²⁰Ne in the d5/2–s1/2 shell model with a surface delta force

²⁰Ne is modelled as two protons and two neutrons outside an inert ¹⁶O core, in the finite basis of the orbits 0d5/2 and 1s1/2 at ε = 0 and 0.9 MeV. They interact only through the surface delta force −4πA δ(Ω₁₂), with all radial integrals set to 1 and A = 1.5 MeV for pairs of isospin 0 and 1 MeV for isospin 1. Bound the ground-state energy E, the lowest of 110 levels.

After allowing for any numerical error, bounds are rounded outwards (lower ones down, upper ones up). Gaps come from the printed numbers.

Diagonal elements of the interaction V, in MeV:
d5/2–d5/2, J = 0…5: −3.00, −2.44, −0.69, −1.37, −0.29, −2.14
d5/2–s1/2, J = 2, 3: −1.20, −3.00 (T = 0) and −1.20, 0 (T = 1)
s1/2–s1/2, J = 0, 1: −1.00, −1.50
Between J = 0 pairs in d5/2, s1/2, V ≈ [−3.00, −1.73; −1.73, −1.00].

Average over all determinants of protons (d5/2)², neutrons (d5/2)². Pair counts times means of the unrounded V, isospin 0 then 1, are (7/3)·(−1.92857) + (11/3)·(−0.60000) for d5/2–d5/2. With Σε = 0, this centroid gives E ≤ −6.69.

H is the sum over 6 pairs of V + (ε₁ + ε₂)/3, whose lowest eigenvalues, with their (J, T), are at least −4.136 (3, 0), −3.866 (0, 1), −3.607 (1, 0) and −2.143 (5, 0). So E ≥ 6·(−4.136) ≥ −24.82.

Minimizing ⟨H⟩ over two-body density matrices that obey necessary conditions gives a lower bound. Coupled to good angular momentum, the matrix has 16 entries. D, Q and G require ⟨O†O⟩ ≥ 0 for O = aa, a†a† and a†a, and T1 and T2 require ⟨O†O + OO†⟩ ≥ 0 for a†a†a† and a†a†a, in blocks labelled by the rank and isospin of O. Where a row's optimum clearly violates a block not yet imposed, one is named.
conditions | blocks, largest size | E ≥ | gap | violated eigenvalue | time
D | 8, 2 | −24.82 | 53% | G(0, 1): −0.51 | 10 ms
DQ | 16, 2 | −24.82 | 53% | G(0, 1): −0.51 | 20 ms
DG | 20, 3 | −20.01 | 12% | T2(5/2, 1/2): −0.13 | 30 ms
DQG | 28, 3 | −20.01 | 12% | T2(5/2, 1/2): −0.13 | 30 ms
+T1 | 40, 6 | −20.01 | 12% | T2(5/2, 1/2): −0.13 | 50 ms
+T2 | 55, 18 | −18.78 | 1.8% | – | 0.1 s
From above, Hartree–Fock (60 ms) gives −15.29 and diagonalization (110 states, 20 ms) gives −18.57. So −18.78 ≤ E ≤ −18.57 MeV, with the lower bound from the +T2 row, whose own certificate isn't printed. Gaps to that upper bound are shares of 11.88 MeV, the trial state's gain below the centroid.

In the trial state, the DQG certificate's squares make up its gap of 1.44 MeV (D 50%, G 50%). Of its 12 G blocks, these matter most. Listed, from unrounded values, are the lowest eigenvalue at the DQ optimum, the MeV lost if the block is dropped, its squares' value in the trial state, and the main transitions in its leading square.
block | eigenvalue | loss | value | transitions
(1, 0) | −0.08 | 1.8 | 0.21 | 96% d5/2→d5/2
(0, 1) | −0.51 | 1.5 | <0.001 | 74% d5/2→d5/2, 26% s1/2→s1/2
(3, 0) | 0.13 | 0.23 | 0.48 | 53% d5/2→s1/2, 47% s1/2→d5/2

The orbits' occupations (uncertified), and the number of pairs in the fullest J = 0 isotriplet, with I the total spin:
optimum | d5/2 | s1/2 | pairs | ⟨I²⟩
DQ | 2.68 | 1.32 | <0.001 | 23.1
DQG | 2.92 | 1.08 | 1.77 | 1.5
+T1 | 2.92 | 1.08 | 1.77 | 1.5
+T2 | 2.89 | 1.11 | 1.64 | 0.01
Hartree–Fock | 2.91 | 1.09 | 0.75 | 13.2
diagonalization | 2.87 | 1.13 | 1.48 | 0

The lowest level of each of these spins, with the same H, has these two lower bounds and upper bound:
I | DQG | +T2 | E ≤
0 | −19.54 | −18.77 | −18.57
2 | −19.56 | −17.96 | −16.86
4 | −17.51 | −15.80 | −14.04
6 | −13.80 | −12.28 | −10.48
8 | −8.66 | −6.95 | −6.94
Above the I = 0 level, I = 2 lies at 0.61 to 1.91, I = 4 lies at 2.77 to 4.73 and I = 6 lies at 6.29 to 8.29 MeV, and I = 8 lies above it too.